Size consistency of a 2-RDM bound: 5 electrons in 4 orbitals of the radical cation of lithium acetylide with its Li–C2–C3 angle at 125°, far from a copy

A. C₂HLi⁺, the radical cation of lithium acetylide (SMILES [Li]C#C, with its heavy atoms numbered from the left), with its Li–C2–C3 angle set to 125°. It lies in the xy plane. Bond lengths in Å: Li–C2 2.08; C2–C3 1.19. We keep 5 electrons in 4 localized ROHF/6-31G orbitals of the doublet, and freeze the other 10. Filled in the mean field: 1 = σ(Li–C2), 2 = π(C2–C3). Half filled: 3 = πz(C2–C3). Empty: 4 = π*(C2–C3).

B is a copy of A, with orbitals 5, 6, 7 and 8.

H = Σ h_pq E_pq + ½ Σ (pq|rs)(E_pq E_rs − δ_qr E_ps), where E_pq = a_p†a_q + b_p†b_q, and a and b annihilate up and down electrons. Our bounds are for this finite model, defined by these rounded integrals, with h_pq = h_qp, (pq|rs) = (qp|rs) = (rs|pq) and all others zero. All energies are in millihartree.
h11 = −2473, h22 = −2343, h33 = −2330, h44 = −2059, h55 = −2473, h66 = −2343, h77 = −2330, h88 = −2059, h12 = −23, h14 = −8, h24 = −192, h56 = −23, h58 = −8, h68 = −192
(11|11) = 622, (11|22) = 396, (11|33) = 387, (11|44) = 448, (22|22) = 480, (22|33) = 445, (22|44) = 486, (33|33) = 491, (33|44) = 454, (44|44) = 519, (55|55) = 622, (55|66) = 396, (55|77) = 387, (55|88) = 448, (66|66) = 480, (66|77) = 445, (66|88) = 486, (77|77) = 491, (77|88) = 454, (88|88) = 519
(12|12) = 30, (13|13) = 27, (14|14) = 54, (23|23) = 20, (24|24) = 142, (34|34) = 14, (56|56) = 30, (57|57) = 27, (58|58) = 54, (67|67) = 20, (68|68) = 142, (78|78) = 14
(11|12) = 3, (11|14) = 2, (11|24) = 128, (22|12) = −2, (22|14) = 1, (22|24) = −10, (33|12) = −1, (33|14) = 3, (33|24) = −19, (44|12) = −6, (44|14) = −4, (44|24) = 14, (55|56) = 3, (55|58) = 2, (55|68) = 128, (66|56) = −2, (66|58) = 1, (66|68) = −10, (77|56) = −1, (77|58) = 3, (77|68) = −19, (88|56) = −6, (88|58) = −4, (88|68) = 14
(12|14) = 37, (12|24) = −2, (13|23) = −1, (13|34) = −1, (14|24) = −9, (23|34) = −2, (56|58) = 37, (56|68) = −2, (57|67) = −1, (57|78) = −1, (58|68) = −9, (67|78) = −2

A and B are so far apart that they don't interact, but we treat them as one system, so N = 10. Does the error of a lower bound add over the two, and how cheaply can we bound the energy E of the lowest singlet to within 0.2, using no density matrix that covers a whole molecule? The variational 2-RDM (two-electron reduced density matrix) lower bound, or bootstrap, is a semidefinite program. Its unknowns are the one- and two-body moments (expectation values), and it minimizes ⟨H⟩ under conditions that the true state meets. The moments that it finds, the minimizer, need not be those of any state. They can be taken real, and averaged over spin rotations, the changes of orbitals' signs that leave H unchanged and a common phase of A's orbitals. We start with the sum rules ⟨N⟩ = 10, ⟨E_pq N⟩ = 10⟨E_pq⟩ and ⟨S²⟩ = 0, and with ⟨O†O⟩ ≥ 0 for every O that removes two electrons (the P condition), adds two (Q) or moves one (G). At each step we try further conditions, going on to larger ones, up to a limit, if none gains much. We shortlist them by their results, and from that list keep the cheapest that meets the target, or else the cheapest that gains at least nine tenths as much as the best.

For orbital 1, say, α1 = a1†a1, β1 = b1†b1, α1′ = 1 − α1, n1 = E11, m1 = 2 − n1, q1 = n1 − 1, S1 is its spin, and z1, s1 and d1 project on zero, single and double occupation. A configuration lists the number of electrons in each orbital. The upper bound comes from a trial state, here the lowest singlet eigenvector, at −15493.060. Its main configurations, with their weights rounded down, are 22102210 93.6%, 20122210 2.8%, 22102012 2.8%, 02122210 0.21%, 22100212 0.21%, 20122012 0.08%. Numbers are computed in floating point unless they are called proved. Proved bounds are rounded outwards. Unproved energies and gains can be off by 1 in their last digit, as we round them so that they add up. Working uses the printed numbers, an expectation value given without working uses the unrounded moments, and a 0 may be a small number rounded.

The best way to share the electrons is A with 5 electrons and spin ½, at −7746.530, and B with 5 electrons and spin ½, at −7746.530. On each alone, P, Q and G leave gaps of 1.489 and 1.489, which add up to 2.978. H has no terms that link A and B, so equally good minimizers can differ in the moments that do, and a difference or violation there may cost no energy.

Step 1. P, Q and G give −15496.792, which leaves a gap of 3.732. We show a few of the moments, rounded, in units of 10⁻⁴. We mostly pick ones that differ a lot from the trial state's, or that a test below depends on.
moment | meaning | trial state | minimizer
d8 | π*(C2–C3) of B doubly occupied | 319 | 348
q7 | excess electrons in πz(C2–C3) of B | 0 | 298
S2·S7 | spin correlation of π(C2–C3) of A and πz(C2–C3) of B | −1 | −180
S3·S6 | spin correlation of πz(C2–C3) of A and π(C2–C3) of B | −1 | −180
S3·S8 | spin correlation of πz(C2–C3) of A and π*(C2–C3) of B | 0 | −125
S7·S8 | spin correlation of πz(C2–C3) of B and π*(C2–C3) of B | −1 | 119
E42 | an electron from π(C2–C3) of A to π*(C2–C3) of A | 95 | 99
Against the trial state, the minimizer changes the terms of H that move no electrons by +8.24. Among the others, it saves most on moving an electron from π(C2–C3) of A to π*(C2–C3) of A (−2.96), then an electron from π(C2–C3) of B to π*(C2–C3) of B (−2.96), then a pair from σ(Li–C2) of A to π*(C2–C3) of A (−1.32).

From the trial state to the minimizer, A's mean number of electrons goes 5.0000 → 5.0000, its variance 0.0000 → 0.0007 and its squared spin 0.7500 → 0.7938. A's energy changes by −1.866, and B's by −1.866.

At each step we separately build a bound on each molecule's own energy, and may reserve a numbered test for one of them, even if other kinds of test promise more. To find the other numbered tests, we scan thousands of simple inequalities at the minimizer, and pick a few that it breaks, favouring short ones with a large estimated gain.

(1) The spin of π*(C2–C3) of B can't pair fully with σ(Li–C2) of A and πz(C2–C3) of A at once. They have spin j ≤ 1, and its product with a spin ½ is at least −(j + 1)/2. So S8·(S1 + S3) ≥ −s8.
⟨s8 + S1·S8 + S3·S8⟩ = 6 + (−2) + (−125) = −121, which is impossible. The trial state gives 2.1.

(2) X = β7 + α8 − β8 takes integer values, so X(X − 1) ≥ 0.
⟨½X(X − 1)⟩ = ⟨β8 + β7α8 − β7β8 − α8β8⟩ = 351 + 170 − 249 − 348 = −76, which is impossible. The trial state gives 1.7.

(3) Let F be the part of H on molecule B.
Diagonalizing it for each number of electrons and spin that can occur there, and rounding down to eighths, shows that F is at least: (0, 0) 0, (1, ½) −2485.75, (2, 0) −4413.625, (2, 1) −4479.875, (3, ½) −5986.25, (3, 3/2) −6033.25, (4, 0) −7050.75, (4, 1) −7100.375, (4, 2) −6876, (5, ½) −7746.625, (5, 3/2) −7507.125, (6, 0) −7968.75, (6, 1) −7695.25, (7, ½) −7434.125, (8, 0) −6408.
With X = n5 + n6 + n7 + n8 − 5 and T = S5 + S6 + S7 + S8, it follows that F ≥ L = −7808 − 307 X + 145 X² + 80 T². This is a subsystem constraint.
As plain numbers, the minimizer has ⟨F⟩ = −7748.4, ⟨X⟩ = 0, ⟨X²⟩ = 0.0007 and ⟨T²⟩ = 0.7938, so ⟨F − L⟩ = −7748.4 + 7808 + 307(0) − 145(0.0007) − 80(0.7938) ≈ −4.01, which is impossible. The trial state gives 1.47. Mixing in 4.01/5.48 ≈ 73% of the trial state would repair it, so alone it can close at most that much of the gap.

Erdahl's T1 condition is ⟨O†O + OO†⟩ ≥ 0 for any sum O of products of three annihilators. The three-body terms cancel. T2 is like T1, but for products of a creator followed by two annihilators. T2′ extends T2 by letting each of its two squares add its own single annihilators, on any of the same orbitals, to O. Braces limit O to some orbitals. Three sets in braces give the orbitals for each of O's three factors. Doublet or quartet limits O to that spin. We can ask that a few orbitals have a positive reduced density matrix, with only the electron numbers and spins that the other orbitals can complete. Its higher moments are new unknowns, shared with any other condition on those orbitals.
A condition's cost is its number of Lagrange multipliers: one for an equation or inequality, and r(r + 1)/2 for each spin block with r rows, which makes 6304 for P, Q and G. Its least eigenvalue is that of its matrix at the current minimizer, in the moments' units, with a row for each distinct product of operators. Its gain is the rise in the bound when we add it and solve again. A density matrix has a row for each allowed state. Higher moments are chosen to make the least eigenvalue as large as possible, even where kept conditions share them.
We usually include T1 or T2 on one whole molecule, drawn at random. To search for good orbitals for another condition, we estimate the gains of many choices, solve with up to three of the most promising, and list the best. Other candidates may just take the orbitals of a numbered test. In all we solve with 14 conditions, and list 11.
condition | cost | least eigenvalue | gain
(3) alone | 1 | – | 0.435
(1) alone | 1 | – | 0.277
(2) alone | 1 | – | 0.275
T1 on {6,7,8} | 37 | −169 | 0.890
(2) for every choice of orbitals | 56 | – | 0.531
T2′ on {8}†{7}{6,8} | 58 | −179 | 0.369
density matrix of {6,7,8} | 105 | −17 | 1.695
T1 on {5,7}{6,8}{5,6,8} | 115 | −177 | 1.570
(1) for every choice of orbitals | 168 | – | 0.560
T1 on {5,6,7,8} | 220 | −177 | 1.740
quartet T2 on {3,6,7,8} | 300 | −145 | 0.649
We keep the density matrix of {6,7,8}, and the gap falls to 2.037.

Step 2.
moment | meaning | trial state | minimizer
q3 | excess electrons in πz(C2–C3) of A | 0 | 459
s3 | πz(C2–C3) of A singly occupied | 10000 | 9535
S3·S4 | spin correlation of πz(C2–C3) of A and π*(C2–C3) of A | −1 | 58
S4·S7 | spin correlation of π*(C2–C3) of A and πz(C2–C3) of B | 0 | −64
E42 | an electron from π(C2–C3) of A to π*(C2–C3) of A | 95 | 109

A's mean number of electrons goes 5.0000 → 5.0036, its variance 0.0000 → 0.0006 and its squared spin 0.7500 → 0.7572. A's energy changes by −3.257, and B's by +1.220.

(4) The spin of π*(C2–C3) of A can't pair fully with π(C2–C3) of A and πz(C2–C3) of B at once. They have spin j ≤ 1. So S4·(S2 + S7) ≥ −s4.
⟨s4 + S2·S4 + S4·S7⟩ = 3 + (−4) + (−64) = −65, which is impossible. The trial state gives 1.8.

(5) The spin of πz(C2–C3) of A can couple to π*(C2–C3) of A only while that holds one electron, and S3·S4 is −¾ in a singlet and ¼ in a triplet. So S3·S4 ≤ ¼ s4.
⟨¼ s4 − S3·S4⟩ = ¼(3) − 58 ≈ −57, which is impossible. The trial state gives 1.6.

We solve with 12 conditions, and list 9.
condition | cost | least eigenvalue | gain
(4) alone | 1 | – | 0.093
(5) alone | 1 | – | 0.080
T1 on {1,3}{2,4}{2,4} | 39 | −133 | 0.958
quartet T2 on {1,2,4} | 45 | −32 | 0.452
(5) for every choice of orbitals | 56 | – | 0.182
density matrix of {2,3,4} | 105 | −13 | 1.358
T1 on {1,2,3,4} | 220 | −142 | 1.341
T1 on {5,6,7,8} | 220 | −12 | 0.185
T2′ on {1,4}†{2,4}{1,2,3,4} | 583 | −135 | 1.020
The last addition has cut the gain of T1 on {5,6,7,8} from 1.740 to 0.185. We keep the density matrix of {2,3,4}, and the gap falls to 0.679.

Step 3. The unit is now 10⁻⁵.
moment | meaning | trial state | minimizer
q7 | excess electrons in πz(C2–C3) of B | 0 | 501
m5q7 | holes in σ(Li–C2) of B times excess electrons in πz(C2–C3) of B | 0 | 470
S1·S7 | spin correlation of σ(Li–C2) of A and πz(C2–C3) of B | −3 | −380
S3·S5 | spin correlation of πz(C2–C3) of A and σ(Li–C2) of B | −3 | −380
E42 | an electron from π(C2–C3) of A to π*(C2–C3) of A | 953 | 955

A's mean number of electrons goes 5.0000 → 5.0000, its variance 0.0000 → 0.0003 and its squared spin 0.7500 → 0.7524. A's energy changes by −0.3397, and B's by −0.3397.

(6) X = α7 + β7 + α8 − α5′ − 1 takes integer values, so X(X − 1) ≥ 0.
⟨½X(X − 1)⟩ = ⟨1 + 2 α5′ − α7 − β7 − α8 − α5′α7 − α5′β7 − α5′α8 + α7β7 + α7α8 + β7α8⟩ = 100000 + 2(479) − 50250 − 50250 − 3274 − 330 − 384 − 355 + 501 + 1639 + 1648 = −97, which is impossible. The trial state gives 0.2.

The Brillouin conditions are ⟨[H, E_pq]⟩ = 0, which holds in any eigenstate.
We solve with 13 conditions, and list 9.
condition | cost | least eigenvalue | gain
(6) alone | 1 | – | 0.035
Brillouin conditions | 28 | – | 0.006
T1 on {1,2,4} | 37 | −84 | 0.115
density matrix of {5,6,8} | 105 | −11 | 0.252
T2′ on {4}†{1,2,4}{1,2,4} | 126 | −46 | 0.061
(6) for every choice of orbitals | 168 | – | 0.082
T1 on {1,2,3,4} | 220 | −115 | 0.134
T1 on {5,6,7,8} | 220 | −115 | 0.134
quartet T2 on {1,2,3,4} | 300 | −60 | 0.059
We keep the density matrix of {5,6,8}, and the gap falls to 0.427.

Step 4. The unit is now 10⁻⁴.
moment | meaning | trial state | minimizer
z5 | σ(Li–C2) of B empty | 22 | 23
n4q7 | electrons in π*(C2–C3) of A times excess electrons in πz(C2–C3) of B | 0 | 130
S1·S7 | spin correlation of σ(Li–C2) of A and πz(C2–C3) of B | 0 | −33
S5·S7 | spin correlation of σ(Li–C2) of B and πz(C2–C3) of B | 0 | 14
E41² | a pair from σ(Li–C2) of A to π*(C2–C3) of A | −924 | −1020
Against the trial state, the minimizer changes the terms of H that move no electrons by +1.08. Among the others, it saves most on moving a pair from σ(Li–C2) of A to π*(C2–C3) of A (−0.52), then an electron from π(C2–C3) of A to π*(C2–C3) of A (−0.38), then a pair from π(C2–C3) of A to π*(C2–C3) of A (−0.26).

A's mean number of electrons goes 5.0000 → 4.9999, its variance 0.0000 → 0.0001 and its squared spin 0.7500 → 0.7526. A's energy changes by −0.312, and B's by −0.115.

(7) W = S5·S6 − 3 S5·S7 vanishes unless σ(Li–C2) of B has an unpaired electron. If only orbital 6 has one too, W ≥ −¾, and if only 7 has, W ≥ −¾. If both have, W is −½ in the quartet and ½ ± ½√13 in the doublets. So, rounding down, W ≥ −(11/8) s5.
⟨(11/8) s5 + S5·S6 − 3 S5·S7⟩ = (11/8)(10) + (−5) − 3(14) ≈ −33, which is impossible. The trial state gives 3.9.

We solve with 14 conditions, and list 9.
condition | cost | least eigenvalue | gain
Brillouin conditions | 28 | – | 0.004
density matrix of {5,6,7} | 105 | −2.3 | 0.107
density matrix of {5,7,8} | 105 | −1.4 | 0.075
T1 on {1,2}{1,4,7}{2,4,7} | 181 | −49 | 0.124
T2′ on {4,5}†{7}{5,6,7} | 181 | −54 | 0.071
T1 on {1,2,3,4} | 220 | −9.3 | 0.137
T1 on {5,6,7,8} | 220 | −7.7 | 0.012
quartet T2 on {1,3,4,7} | 300 | −29 | 0.034
(7) for every choice of orbitals | 336 | – | 0.067
We keep T1 on {1,2}{1,4,7}{2,4,7}, and the gap falls to 0.303.

Step 5.
moment | meaning | trial state | minimizer
s3 | πz(C2–C3) of A singly occupied | 10000 | 9945
m1q3 | holes in σ(Li–C2) of A times excess electrons in πz(C2–C3) of A | 0 | 29
S1·S7 | spin correlation of σ(Li–C2) of A and πz(C2–C3) of B | 0 | −30
S5·S7 | spin correlation of σ(Li–C2) of B and πz(C2–C3) of B | 0 | 12
E41² | a pair from σ(Li–C2) of A to π*(C2–C3) of A | −924 | −989

A's mean number of electrons goes 5.0000 → 4.9998, its variance 0.0000 → 0.0002 and its squared spin 0.7500 → 0.7514. A's energy changes by −0.1566, and B's by −0.1466.

(8) This tests the spins and occupations of σ(Li–C2) of B and πz(C2–C3) of B with the T2′ operators u = b5†a5b7, v = α5′a7, w = β5′a7 and x = b5†b6a7, writing (u,v) for ⟨u†v + vu†⟩.
(u,u) = ⟨α5β5′β7 + α5′β5β7′⟩ = ⟨α5′ − α5′β5′ − α5′β7 + β5′β7⟩ = 28 − 23 − 18 + 10 = −3, which is already impossible
(v,v) = ⟨α5′α7 + α5′α7′⟩ = ⟨α5′⟩ = 28
(w,w) = ⟨β5′α7 + β5′α7′⟩ = ⟨β5′⟩ = 28
(x,x) = ⟨β5′β6α7 + β5β6′α7′⟩ = ⟨β6′ − β5′β6′ + β5′α7 − β6′α7⟩ = 298 − 1 + 18 − 152 = 163
(u,v) = ⟨−a5†b7†b5a7⟩ = 8
(u,w) = ⟨a5†b7†b5a7⟩ = −8
(u,x) = ⟨−a7†b6†b7a5⟩ = −24
(v,w) = ⟨α5′β5′⟩ = 23
(v,x) = ⟨b6†b5α5′⟩ = 9
(w,x) = ⟨b6†b5 − b6†b5α7⟩ = 41 − 33 = 8
For O = 6u − 3v + 2w + x, (O,O) = 36(−3) + 9(28) + 4(28) + 163 − 36(8) + 24(−8) + 12(−24) − 12(23) − 6(9) + 4(8) = −647, which is impossible. The trial state gives 364.

(9) X = β3 + β4 − α1′ − α2′ takes integer values, so X(X − 1) ≥ 0.
⟨½X(X − 1)⟩ = ⟨α1′ + α2′ + α1′α2′ − α1′β3 − α1′β4 − α2′β3 − α2′β4 + β3β4⟩ = 40 + 305 + 6 − 31 − 32 − 157 − 296 + 158 = −7, which is impossible. The trial state gives 0.1.

We solve with 11 conditions, and list 8.
condition | cost | least eigenvalue | gain
(9) alone | 1 | – | 0.112
T2′ on {5}†{7}{5,6} | 58 | −14 | 0.033
density matrix of {5,6,7} | 105 | −3.1 | 0.060
T1 on {2,4}{1,2,3}{2,3,4} | 146 | −9.6 | 0.016
T1 on {5,6,7,8} | 220 | −13 | 0.014
T1 on {1,2,3,4} | 220 | −9.7 | 0.019
quartet T2 on {1,2,3,7} | 300 | −18 | 0.058
T2′ on {5,6,7} | 606 | −32 | 0.046
We keep (9) alone, and the gap falls to 0.191.

In place of our additions, the density matrices of {1,2,3,4} and {5,6,7,8} would treat each molecule exactly, cost 1804 and leave 0.000. Since H conserves A's number of electrons, we could also fix it with further sum rules, and take the least of the bounds for all possible numbers. For those nearest the trial state's, P, Q and G alone then give −15027.574 for 4, −15496.465 for 5 and −15027.574 for 6.

Our five additions cost 497, and meet the target. Leaving out each addition in turn would lose 0.183, 0.536, 0.291, 0.194 and 0.112. For comparison, P, Q and G would leave 0.659 with all of T1 at a cost of 15792, or 0.004 with all of T2′ at a cost of 164856.

For the conditions that we kept, the Lagrange multipliers write H as a constant plus terms with nonnegative expectation values (a sum-of-squares certificate, too long to print). Rounding them and the trial state, checking in exact arithmetic and rounding the result outwards proves −15493.251 ≤ E ≤ −15493.060.
Evaluating the certificate in the trial state shows where the remaining gap is, rounded so as to add up: 0.065 in P, 0.068 in Q, 0.035 in G, 0.002 in the density matrix of {6,7,8}, 0.007 in the density matrix of {2,3,4}, 0.003 in the density matrix of {5,6,8}, 0.009 in T1 on {1,2}{1,4,7}{2,4,7} and 0.002 in (9).